Density-matrix bounds for phosphorus trichloride (PCl₃) as the P–Cl1 bond stretches, (6e, 6o)

The model geometry is C3v, with these bond lengths in Å: each P–Cl 2.06. Angle: Cl1–P–Cl2 101°. From there P–Cl1 is set to r = 2.06, 2.5, 3, 3.5 and 4.1 Å, the pieces moving rigidly. At each point H is the Coulomb Hamiltonian of 6 electrons in the 6 natural orbitals of a ¹A′ CASSCF/cc-pVDZ solution, with 30 inner orbitals (19 a′, 11 a″) kept full. This finite model is defined by its integrals in double precision, and its lower bounds say nothing about the continuum.

Orbitals at 2.06 Å (Cs labels; main atomic weights; outer means beyond the valence shells):
1 (a″): σ(P–Cl2, P–Cl3); Cl2/Cl3 3p 59%, P 3p 28%
2 (a′): σ(P–Cl1); Cl1 3p 64%, P 3p 19%
3 (a′): on P; P 3p 46%, P 3s 43%
4 (a′): σ*(P–Cl1); P 3p 57%, Cl1 3p 23%, non-valence 10%
5 (a″): σ*(P–Cl2, P–Cl3); P 3p 58%, Cl2/Cl3 3p 20%, non-valence 17%
6 (a′): partly outer

E(r) is H's lowest singlet eigenvalue, in millihartree (mEh) from −1719.304 hartree. The correlation energy will mean its depth below the restricted Hartree–Fock solution of H that is reached from Φ, the closed-shell determinant of these orbitals with most weight in that state. How do the lower bounds hold up along this path, and do MP2 or coupled cluster fall below them?

Energy bounds are rounded outwards (lower ones down, upper ones up), and MP2, CCSD and CCSD(T) energies towards E. The bounds' gaps, and the percentages that follow, come from the printed numbers.

⟨H⟩ is linear in the one- and two-electron density matrices (the moments), so its minimum under conditions that every state obeys is a lower bound, here certified in interval arithmetic. The minimizing moments are called the optimum. With annihilators a, occupations n = a†a and their total N, ⟨B†B⟩ ≥ 0 for any linear combination B of monomials aa (D), a†a† (Q) or a†a (G). For aaa (T1) or a†aa (T2), the three-electron terms cancel in ⟨B†B + BB†⟩ ≥ 0. The moments are spin-invariant, and obey the sum rules ⟨X(N − 6)⟩ = ⟨XS_z⟩ = 0 for X = 1 or a†a.

Full CI gives the trial state Ψ (¹A′), which is numerically exact, so the gaps below are the lower bounds' own slack.
r | natural occupations | weight of Φ | correlation energy | E ≤
2.06 Å | 2.00 1.98 1.95 0.03 0.03 0.01 | 0.96 | 40.2 | −40.627
2.5 Å | 1.99 1.96 1.91 0.09 0.03 0.02 | 0.93 | 52.0 | −18.793
3 Å | 1.99 1.96 1.73 0.27 0.03 0.02 | 0.85 | 74.4 | 18.350
3.5 Å | 1.99 1.96 1.43 0.57 0.03 0.02 | 0.70 | 110 | 36.903
4.1 Å | 2.00 1.96 1.18 0.82 0.03 0.02 | 0.57 | 148 | 42.701

Lower bounds, with each gap as a share of the correlation energy:
r | DQ | DQG | DQG+T1 | DQG+T1+T2
2.06 Å | −100.3 (148%) | −44.04 (8.5%) | −41.230 (1.5%) | −40.660 (0.082%)
2.5 Å | −80.3 (118%) | −23.42 (8.9%) | −19.772 (1.9%) | −18.843 (0.096%)
3 Å | −43.3 (83%) | 12.68 (7.6%) | 17.080 (1.7%) | 18.282 (0.091%)
3.5 Å | −22.7 (54%) | 30.93 (5.4%) | 35.655 (1.1%) | 36.843 (0.055%)
4.1 Å | −15.5 (39%) | 37.06 (3.8%) | 41.614 (0.73%) | 42.662 (0.026%)
mean seconds | 0.09 | 0.2 | 0.3 | 1.1

Next is the DQG optimum, uncertified. An eigenvalue is the least value of a condition's mean square over B with coefficients of norm 1 (– if above −10⁻⁵).
r | DQG gap | largest difference from Ψ's occupations | T1 eigenvalue | T2 eigenvalue | gap closed by T1
2.06 Å | 3.413 | 0.0036 | −0.0036 | −0.0061 | 82%
2.5 Å | 4.627 | 0.0060 | −0.0058 | −0.0089 | 79%
3 Å | 5.67 | 0.0072 | −0.0093 | −0.014 | 78%
3.5 Å | 5.973 | 0.0089 | −0.012 | −0.017 | 79%
4.1 Å | 5.641 | 0.010 | −0.011 | −0.017 | 81%

At 2.06 Å, Ψ has the leading weights |222000⟩ 0.961, |220020⟩ 0.012, |220200⟩ 0.0083 (digits are occupations of that point's natural orbitals, in order). The DQG optimum violates T2, for example on orbitals 2 [σ(P–Cl1)], 3 [on P], 4 [σ*(P–Cl1)] and 6 [partly outer]. Take B₁ = a†₄↓a₃↑a₂↑, B₂ = a†₃↓a₄↑a₂↑ and B₃ = a†₃↓a₆↑a₂↑ (braces are anticommutators).
rounded mean of | Ψ | DQG
{B₁†, B₁} = n₂↑n₃↑(1−n₄↓) + (1−n₂↑)(1−n₃↑)n₄↓ = n₄↓ + n₂↑n₃↑ − n₂↑n₄↓ − n₃↑n₄↓ | 0.9631 | 0.9698
{B₂†, B₂} = n₂↑(1−n₃↓)n₄↑ + (1−n₂↑)n₃↓(1−n₄↑) | 0.0121 | 0.0114
{B₃†, B₃} = n₂↑(1−n₃↓)n₆↑ + (1−n₂↑)n₃↓(1−n₆↑) | 0.0089 | 0.0058
{B₁†, B₂} = −[n₂↑ + (1−n₂↑)]a†₃↑a†₃↓a₄↓a₄↑ = −a†₃↑a†₃↓a₄↓a₄↑ | 0.0899 | 0.1005
{B₁†, B₃} = [n₂↑ + (1−n₂↑)]a†₃↑a†₃↓a₆↑a₄↓ = a†₃↑a†₃↓a₆↑a₄↓ | −0.0327 | −0.0342
{B₂†, B₃} = [n₂↑(1−n₃↓) − (1−n₂↑)n₃↓]a†₄↑a₆↑ = (n₂↑ − n₃↓)a†₄↑a₆↑ | −0.0081 | −0.0073
For B = B₁ − 10B₂ − 6B₃, the last column gives ⟨B†B + BB†⟩ = 0.9698 + 100×0.0114 + 36×0.0058 − 20×0.1005 + 12×0.0342 − 120×0.0073 = −0.1570, against 0.1159 in Ψ. Alone, this 3×3 block gives E ≥ −43.88, closing 4.7% of the gap.

That optimum also violates T1, for example on orbitals 1 [σ(P–Cl2, P–Cl3)], 2 [σ(P–Cl1)], 3 [on P] and 5 [σ*(P–Cl2, P–Cl3)]. Take B₁ = a₅↑a₂↓a₁↑ and B₂ = a₅↑a₃↓a₁↑.
rounded mean of | Ψ | DQG
{B₁†, B₁} = n₁↑n₂↓n₅↑ + (1−n₁↑)(1−n₂↓)(1−n₅↑) = 1 − n₁↑ − n₂↓ − n₅↑ + n₁↑n₂↓ + n₁↑n₅↑ + n₂↓n₅↑ | 0.0122 | 0.0096
{B₂†, B₂} = n₁↑n₃↓n₅↑ + (1−n₁↑)(1−n₃↓)(1−n₅↑) | 0.0007 | −0.0002
{B₁†, B₂} = [n₁↑n₅↑ − (1−n₁↑)(1−n₅↑)]a†₂↓a₃↓ = −(1 − n₁↑ − n₅↑)a†₂↓a₃↓ | 0.0022 | 0.0026
The last column's −0.0002 for B₂ is already impossible, and the cross term makes it worse. For B = B₁ − 3B₂, ⟨B†B + BB†⟩ = 0.0096 − 9×0.0002 − 6×0.0026 = −0.0078, against 0.0053 in Ψ. Alone, this 2×2 block gives E ≥ −43.93, closing 3.2% of the gap.

At 3.5 Å, where the DQG gap is largest in mEh, Ψ has the leading weights |222000⟩ 0.697, |220200⟩ 0.273, |211101⟩ 0.010. The DQG optimum violates T1, for example on orbitals 1 [σ(P–Cl2, P–Cl3)], 2 [on P] and 5 [σ*(P–Cl2, P–Cl3)]. Take B₁ = a₂↓a₂↑a₁↑ and B₂ = a₅↓a₅↑a₁↑.
rounded mean of | Ψ | DQG
{B₁†, B₁} = n₁↑n₂↑n₂↓ + (1−n₁↑)(1−n₂↑)(1−n₂↓) = 1 − n₁↑ − n₂↑ − n₂↓ + n₁↑n₂↑ + n₁↑n₂↓ + n₂↑n₂↓ | 0.9706 | 0.9789
{B₂†, B₂} = n₁↑n₅↑n₅↓ + (1−n₁↑)(1−n₅↑)(1−n₅↓) | 0.0108 | 0.0109
{B₁†, B₂} = [n₁↑ + (1−n₁↑)]a†₂↑a†₂↓a₅↓a₅↑ = a†₂↑a†₂↓a₅↓a₅↑ | −0.1010 | −0.1136
In the last column the cross term's size exceeds the Cauchy–Schwarz limit √(0.9789×0.0109) = 0.1033. For B = B₁ + 7B₂, ⟨B†B + BB†⟩ = 0.9789 + 49×0.0109 − 14×0.1136 = −0.0774, against 0.0858 in Ψ. Alone, this 2×2 block gives E ≥ 31.20, closing 4.5% of the gap.

That optimum also violates T2, for example on orbitals 2 [on P], 3 [σ(P–Cl1)], 4 [σ*(P–Cl1)] and 6 [partly outer]. Take B₁ = a†₂↓a₆↓a₃↑ and B₂ = a†₂↓a₄↓a₂↑.
rounded mean of | Ψ | DQG
{B₁†, B₁} = (1−n₂↓)n₃↑n₆↓ + n₂↓(1−n₃↑)(1−n₆↓) = n₂↓ − n₂↓n₃↑ − n₂↓n₆↓ + n₃↑n₆↓ | 0.280 | 0.278
{B₂†, B₂} = n₂↑(1−n₂↓)n₄↓ + (1−n₂↑)n₂↓(1−n₄↓) | 0.009 | 0.001
{B₁†, B₂} = [(1−n₂↓) + n₂↓]a†₃↑a†₆↓a₄↓a₂↑ = a†₃↑a†₆↓a₄↓a₂↑ | −0.033 | −0.039
In the last column the cross term's size exceeds the Cauchy–Schwarz limit √(0.278×0.001) = 0.017. For B = B₁ + 5B₂, ⟨B†B + BB†⟩ = 0.278 + 25×0.001 − 10×0.039 = −0.087, against 0.175 in Ψ. Alone, this 2×2 block gives E ≥ 31.13, closing 3.3% of the gap.

At 4.1 Å, Ψ has the leading weights |222000⟩ 0.573, |220200⟩ 0.397, |211101⟩ 0.011. The DQG optimum violates T2, for example on orbitals 2 [on P], 3 [σ(P–Cl1)], 4 [σ*(P–Cl1)] and 6 [partly outer]. Take B₁ = a†₂↓a₆↓a₃↑ and B₂ = a†₂↓a₄↓a₂↑.
rounded mean of | Ψ | DQG
{B₁†, B₁} = (1−n₂↓)n₃↑n₆↓ + n₂↓(1−n₃↑)(1−n₆↓) = n₂↓ − n₂↓n₃↑ − n₂↓n₆↓ + n₃↑n₆↓ | 0.403 | 0.400
{B₂†, B₂} = n₂↑(1−n₂↓)n₄↓ + (1−n₂↑)n₂↓(1−n₄↓) | 0.010 | 0.001
{B₁†, B₂} = [(1−n₂↓) + n₂↓]a†₃↑a†₆↓a₄↓a₂↑ = a†₃↑a†₆↓a₄↓a₂↑ | 0.041 | 0.046
In the last column the cross term's size exceeds the Cauchy–Schwarz limit √(0.400×0.001) = 0.020. For B = B₁ − 6B₂, ⟨B†B + BB†⟩ = 0.400 + 36×0.001 − 12×0.046 = −0.116, against 0.271 in Ψ. Alone, this 2×2 block, the better of two tried, gives E ≥ 37.26, closing 3.5% of the gap.

MP2, CCSD (iterated from the CISD amplitudes) and CCSD(T) are floating-point values for the same H, on the restricted Hartree–Fock solution that Φ relaxes to. A value below a lower bound is marked with the first rung that shows it. A ? means that the printed bounds do not decide. Unmarked values lie above E.
r | HOMO–LUMO gap (hartree) | MP2 | CCSD | CCSD(T)
2.06 Å | 0.65 | −26.8 | −40.480 | −40.582
2.5 Å | 0.48 | 1.1 | −18.58 | −18.737
3 Å | 0.33 | 51.4 | 18.58 | 18.287 ?
3.5 Å | 0.23 | 89.3 | 36.944 | 36.36 < DQG+T1+T2
4.1 Å | 0.17 | 106.9 | 42.46 < DQG+T1+T2 | 41.40 < DQG+T1
CCSD(T) is below this H's exact energy at 3.5 Å and 4.1 Å, at 4.1 Å by at least 42.662 − 41.40 = 1.262 mEh (0.85% of the correlation energy). CCSD is below this H's exact energy at 4.1 Å, by at least 42.662 − 42.46 = 0.202 mEh (0.14% of the correlation energy).

One point's lower bound and another's upper bound enclose E(4.1 Å) − E(2.06 Å), which the trial energies put at 83.328.
conditions | at least | at most | width over that
DQG | 37.06 − (−40.627) = 77.687 | 42.701 − (−44.04) = 86.741 | 11%
DQG+T1 | 41.614 − (−40.627) = 82.241 | 42.701 − (−41.230) = 83.931 | 2.0%
DQG+T1+T2 | 42.662 − (−40.627) = 83.289 | 42.701 − (−40.660) = 83.361 | 0.086%
DQG proves that 2.06 Å is the lowest of these points in this orbital space, whereas DQ cannot rule out 2.5 Å or 3 Å.